Testing a bound from the variance for a well between two plateaus

(a) A particle on the line has H = −d²/dx² + V with V = −(1/2) tanh³x + 8 tanh²x (ħ²/2m = 1). E₀ is its lowest energy. Put t = tanh x ∈ (−1, 1), so that t′ = 1 − t² and V = 8t² − t³/2, which tends to 17/2 on the left and 15/2 on the right. The state ψ = φ = (sech x)^(7/3) has mean energy η and variance σ². Let C = η − σ. Prove or refute the claim E₀ ≥ C.
(b) A particle on the line has H = −d²/dx² + V with V = −(1/2) tanh³x + 12 tanh²x (ħ²/2m = 1). Put t = tanh x ∈ (−1, 1), so that t′ = 1 − t² and V = 12t² − t³/2, which tends to 25/2 on the left and 23/2 on the right. The state ψ = φ = sech³x has mean energy η and variance σ². The rest is as in (a).
(c) A particle on the line has H = −d²/dx² + V with V = −(1/2) tanh³x + 20 tanh²x (ħ²/2m = 1). Put t = tanh x ∈ (−1, 1), so that t′ = 1 − t² and V = 20t² − t³/2, which tends to 41/2 on the left and 39/2 on the right. The state ψ = φ = sech⁴x has mean energy η and variance σ². The rest is as in (a).

Bounds are rounded outwards (lower ones down, upper ones up), energy variances are rounded up, and in the proof C is rounded towards E₀. Gaps and percentages come from the rounded numbers as printed.

(a) For ψ = φ = (sech x)^(7/3), (H − 7/3)ψ = (2t²/9 − t³/2)φ. Averaging over the normalized φ², (n + 14/3)⟨tⁿ⁺¹⟩ = n⟨tⁿ⁻¹⟩, so ⟨t²⟩ = 3/17, ⟨t³⟩ = 0, ⟨t⁴⟩ = 27/391, ⟨t⁵⟩ = 0 and ⟨t⁶⟩ = 405/11339. Then
  (ψ, (H − 7/3)ψ) = ⟨−t³/2 + 2t²/9⟩ = 2/51
  ‖(H − 7/3)ψ‖² = ⟨t⁶/4 − 2t⁵/9 + 4t⁴/81⟩ = 405/45356 + 4/1173 = 73/5916
so η = 7/3 + 2/51 = 121/51 and σ² = 73/5916 − (2/51)² < 0.0109. Exactly, σ² = 3259/301716, so C = 121/51 − √(3259/301716) < 2.2687. Some point of the spectrum lies within σ of η, but it need not be the lowest.

For real W(x), integrating ‖ψ′ + Wψ‖² by parts gives H = A†A + U, with A = d/dx + W and U = V + W′ − W². As A†A ≥ 0, E₀ ≥ inf U, and a number lies under U if the difference can be written with no negative term. With W = at, U = −t³/2 + (−a² − a + 8)t² + a, and inf U is largest near a = 2.28. For W = 57t/25,
  W′ = 57/25 − 57t²/25 and W² = 3249t²/625
  U = −t³/2 + 326t²/625 + 57/25
  U − 57/25 = 326t²/625 − t³/2 = t²(326/625 − t/2) ≥ 0
so E₀ ≥ 57/25 = 2.28. That exceeds C, so the claim is true here. From above, E₀ ≤ η.

So 2.2800 ≤ E₀ ≤ 2.3726, a gap of 3.9% of the zero-point energy. Numerically (uncertified) E₀ ≈ 2.37012. On the same scale the lower bound misses it by 3.8%, and the upper by 0.10%. C ≈ 2.26862 lies below the numerical E₀ by 4.3% of that scale. The next level is near 6.09, against η ≈ 2.37.

(b) For ψ = φ = sech³x, (H − 3)ψ = −(t³/2)φ. Averaging over the normalized φ², (n + 6)⟨tⁿ⁺¹⟩ = n⟨tⁿ⁻¹⟩, so ⟨t³⟩ = 0 and ⟨t⁶⟩ = 5/231. Then
  (ψ, (H − 3)ψ) = ⟨−t³/2⟩ = 0
  ‖(H − 3)ψ‖² = ⟨t⁶/4⟩ = 5/924
so η = 3 and σ² = 5/924. So C = 3 − √(5/924) = 3 − √1155/462 < 2.927.

With W = bt³ + at, U = −b²t⁶ − (2ab + 3b)t⁴ − t³/2 + (−a² − a + 3b + 12)t² + a, and inf U is largest near a = 2.96 and b = −0.0484. For W = 59t/20 − t³/20,
  W′ = 3t⁴/20 − 31t²/10 + 59/20 and W² = t⁶/400 − 59t⁴/200 + 3481t²/400
  U = −t⁶/400 + 89t⁴/200 − t³/2 + 79t²/400 + 59/20
  U − 59/20 = −t⁶/400 + 89t⁴/200 − t³/2 + 79t²/400 = (25/79)t²(t − 79/100)² + (1/400)t⁴(t + 1)(1 − t) + 3983t⁴/31600 ≥ 0
so E₀ ≥ 59/20 = 2.95. That exceeds C, so the claim is true here. From above, E₀ ≤ η.

So 2.950 ≤ E₀ ≤ 3.000, a gap of 1.7% of the zero-point energy. Numerically (uncertified) E₀ ≈ 2.9990. On the same scale the lower bound misses it by 1.6%, and the upper by 0.033%. C ≈ 2.9264 lies below the numerical E₀ by 2.4% of that scale. The next level is near 7.99, against η ≈ 3.00.

(c) For ψ = φ = sech⁴x, (H − 4)ψ = −(t³/2)φ. Averaging over the normalized φ², (n + 8)⟨tⁿ⁺¹⟩ = n⟨tⁿ⁻¹⟩, so ⟨t³⟩ = 0 and ⟨t⁶⟩ = 5/429. Then
  (ψ, (H − 4)ψ) = ⟨−t³/2⟩ = 0
  ‖(H − 4)ψ‖² = ⟨t⁶/4⟩ = 5/1716
so η = 4 and σ² = 5/1716. So C = 4 − √(5/1716) = 4 − √2145/858 < 3.947.

With W = bt³ + at, U = −b²t⁶ − (2ab + 3b)t⁴ − t³/2 + (−a² − a + 3b + 20)t² + a, and inf U is largest near a = 3.97 and b = −0.0437. For W = 99t/25 − t³/25,
  W′ = 3t⁴/25 − 102t²/25 + 99/25 and W² = t⁶/625 − 198t⁴/625 + 9801t²/625
  U = −t⁶/625 + 273t⁴/625 − t³/2 + 149t²/625 + 99/25
  U − 99/25 = −t⁶/625 + 273t⁴/625 − t³/2 + 149t²/625 = t²(t − 1/2)²[(1 − t)(t/625 + 2/625) + 1081/2500] + t²(259/2000 − 8t/125) ≥ 0
so E₀ ≥ 99/25 = 3.96. That exceeds C, so the claim is true here. From above, E₀ ≤ η.

So 3.960 ≤ E₀ ≤ 4.000, a gap of 1.0% of the zero-point energy. Numerically (uncertified) E₀ ≈ 3.9996. On the same scale the lower bound misses it by 0.99%, and the upper by 0.010%. C ≈ 3.9460 lies below the numerical E₀ by 1.3% of that scale. The next level is near 11.0, against η ≈ 4.00.